Delsarte–Yudin bounds for 100 pure states on ℂP² with the logarithmic repulsion −ln r

N = 100 pure states of a system with 3 levels act as classical particles. Unit vectors x and y have the distance r = √(1 − |⟨x,y⟩|²). The energy E sums −ln r over all 4950 pairs, and E₀ is its minimum.

Bounds are rounded outwards (lower ones down, upper ones up). Gaps come from the printed bounds, and shares of the gap are rounded so that they add up.

With t = |⟨x,y⟩|², a pair has f(t) = −½ ln(1 − t). The zonal polynomials of ℂP² are P₁ = (3t − 1)/2, P₂ = (10t² − 8t + 1)/3, P₃ = (35t³ − 45t² + 15t − 1)/4, P₄ = (126t⁴ − 224t³ + 126t² − 24t + 1)/5, P₅ = (462t⁵ − 1050t⁴ + 840t³ − 280t² + 35t − 1)/6, P₆ = (1716t⁶ − 4752t⁵ + 4950t⁴ − 2400t³ + 540t² − 48t + 1)/7, … By the addition theorem, each structure factor S_k = 1 + (1/50) Σ_pairs P_k(t) is a sum of squares. For h = Σ c_k P_k,
E = 5000 c₀ − 50 h(1) + Σ_pairs (f − h) + 50 Σ_(k≥1) c_k S_k,
so E₀ ≥ 5000 c₀ − 50 h(1) if h ≤ f and c₁, c₂, … ≥ 0.

Where should h touch f? The uniform moments are ⟨t^j⟩ = 1/3, 1/6, 1/10, 1/15, 1/21, 1/28, … If S₁ to S_m vanished, a particle's 99 partners would have Σ t^j = 100⟨t^j⟩ − 1 = 97/3, 47/3, 9, 17/3, 79/21, 18/7, … up to j = m. Rule m, the Gauss or Radau quadrature for these sums, puts w partners at each root t of a polynomial. As f's derivatives are nonnegative, its Hermite interpolant there is an h ≤ f. Each has c_k ≥ 0, and proves E₀ ≥ 50 Σ w f. The last column is the rule's own 1 + Σ w P_(m+1)(t), which no real configuration can make negative. All entries are calculated from the unrounded t and w.
m | polynomial | t (w) | f(t) | lower bound | S_(m+1)
1 | 297t − 97 | 0.327 (99) | 0.1977 | 978 | −17
2 | t(97t − 47) | 0 (32.27), 0.485 (66.73) | 0, 0.3313 | 1105.5 | −12
3 | 455t² − 346t + 41 | 0.147 (60.87), 0.614 (38.13) | 0.07942, 0.4754 | 1148.0 | −5.9
4 | t(41t² − 38t + 7) | 0 (15.24), 0.254 (57.33), 0.673 (26.43) | 0, 0.1462, 0.5592 | 1158.29 | −3.6
5 | 56t³ − 63t² + 18t − 1 | 0.073 (33.9), 0.347 (44.79), 0.705 (20.31) | 0.03790, 0.2131, 0.6104 | 1161.208 | 0
The rule for m = 6 is the same. Rule 5 has S₇ = 5.7, S₈ = −0.76, S₉ = −0.91, S₁₀ = 2.1, S₁₁ = 0.71.

For an explicit h of degree 5, round the nodes to 0.1, 0.1, 0.3, 0.3, 0.7, 0.7 (doubled where h is tangent). Calculated unrounded and shown to 6 decimals, f's divided differences are
order 0: 0.05268, 0.05268, 0.178337, 0.178337, 0.601986, 0.601986
order 1: 0.555556, 0.628286, 0.714286, 1.059122, 1.666667
order 2: 0.363653, 0.429998, 0.862092, 1.518861
order 3: 0.331728, 0.720156, 1.641923
order 4: 0.647379, 1.53628
order 5: 1.481501
h = 0.05268 + 0.555556(t − 0.1) + 0.363653(t − 0.1)² + 0.331728(t − 0.1)²(t − 0.3) + 0.647379(t − 0.1)²(t − 0.3)² + 1.481501(t − 0.1)²(t − 0.3)²(t − 0.7)
= −0.000585 + 0.516731t + 0.076505t² + 0.969396t³ − 1.574873t⁴ + 1.481501t⁵
= 0.246906 + 0.645826 P₁ + 0.318518 P₂ + 0.167068 P₃ + 0.071118 P₄ + 0.01924 P₅.
Here f − h = (t − 0.1)²(t − 0.3)²(t − 0.7)² f⁽⁶⁾(ξ)/720 ≥ 0, h(1) = 1.468676 and E₀ ≥ 1161.09.

Rule 5 violates S₈ ≥ 0. Linear programs go further, with h ≤ f proved in interval arithmetic.
degree | k > 5 held at S_k ≈ 0 | nearest shells t (w) with w ≥ 0.01, uncertified | lower bound | next S_k ≤ −0.002 (k ≤ 20) | seconds
8 | 8 | 0.082 (33.2), 0.352 (43.87), 0.706 (20.12) | 1161.257 | S₉ = −1.5 | 0.07
9 | 8, 9 | 0.22 (17.32), 0.381 (34.27), 0.709 (19.38) | 1161.395 | S₁₃ = −0.0081 | 0.09
13 | 8, 9, 13 | 0.223 (15.8), 0.381 (34.19), 0.709 (19.38) | 1161.395 | – | 0.1

The best of 262 numerical descents has, numerically, 100 inequivalent sites, with t from 0.0002 to 0.780. Its verified energy gives 1161.395 ≤ E₀ ≤ 1162.013. Random positions average 1237.50, so the correlation energy (the amount that the upper bound saves) is 75.49. Relative to the correlation energy, the gap is 244% at degree 1, 75% at 2, 19% at 3, 4.9% at 4, 1.1% at 5, 1.0% at 8, 0.82% at 9 and 0.82% at 13.

Of the remaining gap of 0.618, Σ (f − h) supplies 61.0% (all shares are uncertified, and from unrounded values). Here the trial's pairs are assigned to the relaxed optimum's nearest shell in t:
r | partners, relaxed | partners, trial | share of gap
0.539 | 19.4 | 19.8 | 46.8%
0.787 | 34.2 | 30.6 | 6.6%
0.882 | 15.8 | 13.08 | 0.1%
0.896 | 1.62 | 9.52 | under 0.1%
0.969 | 28.0 | 26 | 7.5%
The S_k supply 39.0%, with 5.1% from those that the next table leaves out. Forbidding P_k at degree 13 adds the last column to the relative gap. A 0 means zero within the solvers' tolerance.
k | c_k | relaxed S_k | trial S_k | share of gap | loss
1 | 0.646 | 0 | 1.1×10⁻⁶ | under 0.1% | 1200%
2 | 0.320 | 0 | 9.7×10⁻⁵ | 0.2% | 197%
3 | 0.168 | 0 | 0.00049 | 0.7% | 62%
4 | 0.0736 | 0 | 0.0060 | 3.6% | 15%
5 | 0.0209 | 0 | 0.043 | 7.2% | 3.8%
6 | 0 | 0.48 | 1.3 | 0% | 0
7 | 0 | 4.5 | 2.8 | 0% | 0
8 | 0.00237 | 0 | 0.59 | 11.4% | 0.063%
9 | 0.00291 | 0 | 0.46 | 10.8% | 0.18%

No slack term can exceed the gap, so a ground state has every r ≥ 0.13 (by interval bounds on the last f − h; the trial's least is 0.469) and S₁ ≤ 0.618/(50c₁) ≤ 0.020.